The dipole moment μ_z of vinyl acetate from density matrices under an energy cap

Vinyl acetate, C₄H₆O₂, has the SMILES C=COC(C)=O, whose order numbers its heavy atoms. Its heavy atoms are held planar, with these (x, y, z) in Å and their images under x → −x: C1 (0, 0.03, −2.55), C2 (0, 0.57, −1.34), O3 (0, −0.24, −0.22), C4 (0, 0.36, 1.01), C5 (0, −0.68, 2.10), O6 (0, 1.56, 1.17), H on C1 (0, −1.05, −2.70), H on C1 (0, 0.67, −3.43), H on C5 (0.88, −1.32, 2.01), H on C5 (0, −0.19, 3.07). The other hydrogens lie on the outer bisectors, with C–H = 1.09 Å. π means odd in x. Ĥ is the Coulomb Hamiltonian of 8 π electrons (38 more are frozen) in 7 orbitals: π₁² π₂² π₃² π₄² of Hartree–Fock (RHF) in cc-pVDZ, and the 3 virtual π combinations closest to the STO-3G space. Its rounded integrals define a finite-basis problem, not the continuum one. Energies are in mEh, with totals counted from E(RHF) = −304.703 Eh. The Fock levels are π₁ −662 (41% on O3), π₂ −575 (38% on C5), π₃ −498 (58% on O6), π₄ −361 (50% on C1), π₅ 233 (51% on C4), π₆ 305 (43% on C2) and π₇ 631 (49% on H). Percentages are uncertified weights of orbitals on atoms (all H together) and, below, of vectors in excitations i → a of the RHF determinant (only the largest are listed).

ψ is the lowest of 490 ¹A′ states (in Cs), and A is the dipole moment μ_z, Σqz over all charges q, about the centre of nuclear charge (in D). Operators are projected on these states. Enclose ⟨A⟩ in ψ by semidefinite programs over the 665 elements of the one- and two-electron density matrices, given the electron number N, the spin S and an upper bound U on the energy. Bounds are rounded outwards. Widths are taken from the printed bounds; other table entries, intermediate steps and diagnostics use unrounded values.

The one-electron matrix of A has the rounded eigenvalues −9.9, −9.33, −5.33, −4.55, 1.3, 6.84, 12.49, and the frozen electrons add 7.43. Filling the unrounded ones from either end with 4 pairs gives A₋ = −50.8 ≤ A ≤ A₊ = 39.6. Shell by shell, RHF gives 7.430 (frozen electrons) − 2×2.258 (π₁) − 2×6.071 (π₂) − 2×3.948 (π₃) + 2×8.583 (π₄) ≈ 0.04. Every state has ⟨O†O⟩ ≥ 0 for O ~ aa (D), a†a† (Q) and a†a (G), and ⟨O†O + OO†⟩ ≥ 0 for aaa (T1). For O ~ a†a that keep its spin and spatial symmetry, the eigenstate ψ also obeys 21 Brillouin equations ⟨[Ĥ, O]⟩ = 0 (B) and, being the lowest, stability, ⟨[O†, [Ĥ, O]]⟩ ≥ 0 (St). So ⟨A⟩ lies between the extremes of A over all density matrices that pass these tests and have ⟨Ĥ⟩ ≤ U; no gap is needed. With U = −57.13, from full CI, verified dual solutions give these intervals, whose widths are in units of 0.0248, the distance from RHF's 0.0429 to the uncertified true 0.0181:
conditions | largest block | seconds | energy ≥ | ⟨A⟩ | width
D and occupations ≤ 2 | 28 | 0.67 | −2263 | [−42.8, 39.6] | 3300
DQ | 28 | 0.96 | −81 | [−2.3, 2.2] | 180
DQG | 49 | 1.6 | −58.5 | [−0.46, 0.50] | 39
DQG + B | 49 | 1.8 | −58.5 | [−0.12, 0.15] | 11
DQG + T1 | 112 | 4.3 | −57.39 | [−0.19, 0.23] | 17
DQG + T1 + B | 112 | 4.5 | −57.39 | [−0.04, 0.08] | 4.8

B removes 72% of the DQG width. It cannot raise the energy bound, since the relaxed set is closed under orbital rotations. T1 takes the distance from that bound to U from 1.37 to 0.26, for which a square-root law predicts a width of 0.96×√(0.26/1.37) ≈ 0.42; it is 0.42. Keeping occupations between 0 and 2, DQG + B gives [−0.21, 0.24] without D, [−1.1, 0.6] without Q and [−1.1, 1.0] without G.

On states of this N and S, with the squares O†O sorted by O's spin, the DQG certificates read, with rounded multipliers, A + 0.46 ⪰ 0.188(U − Ĥ) + squares, whose mean in ψ includes 52% from singlet G, 18% from triplet G and 14% from singlet Q; and 0.50 − A ⪰ 0.183(U − Ĥ) + squares, whose mean in ψ includes 50% from singlet G, 17% from triplet G and 14% from singlet Q. DQG's extreme one-electron density matrices (uncertified) differ most in:
element | of A | at the minimum | in ψ | at the maximum
π₄–π₅ | 2.41 | −0.049 | 0.008 | 0.053
π₄–π₆ | 2.27 | −0.035 | −0.010 | 0.029
π₂–π₅ | 0.96 | −0.025 | −0.008 | 0.020
π₁–π₅ | 0.45 | −0.034 | −0.020 | −0.010
The minimum has |⟨[Ĥ, O]⟩| = 52 for the rotation of π₄ into π₅, and a violated doublet T1 condition, led by a(π₂) a(π₅) a(π₇). The maximum has |⟨[Ĥ, O]⟩| = 49 for the rotation of π₄ into π₆, and a violated doublet T1 condition, led by a(π₂) a(π₅) a(π₇).

Looser caps give these intervals, beside the extremes over genuine states under the same cap:
cap U | all ¹A′ states (uncertified) | DQG | DQG + B | DQG + B + St
none | – | [−50.8, 39.6] | [−50.7, 37.6] | [−25.2, 21.9]
0 (RHF) | [−3.6, 3.3] | [−3.7, 3.4] | [−2.0, 1.7] | [−2.0, 1.7]
−55.1 (CISD) | [−0.6, 0.6] | [−0.8, 0.8] | [−0.22, 0.23] | [−0.22, 0.23]
−57.13 (full CI) | [−0.008, 0.044] | [−0.46, 0.50] | [−0.12, 0.15] | [−0.12, 0.15]

Under the RHF and CISD caps, DQG + B gives a narrower interval than perfect knowledge of which density matrices belong to states would. With no cap, B and St leave 52% of DQG's interval, and B alone 98%. Every interval contains the RHF value, 0.043, so the direction of the correlation shift is not decided. The sign of ⟨A⟩ is left open.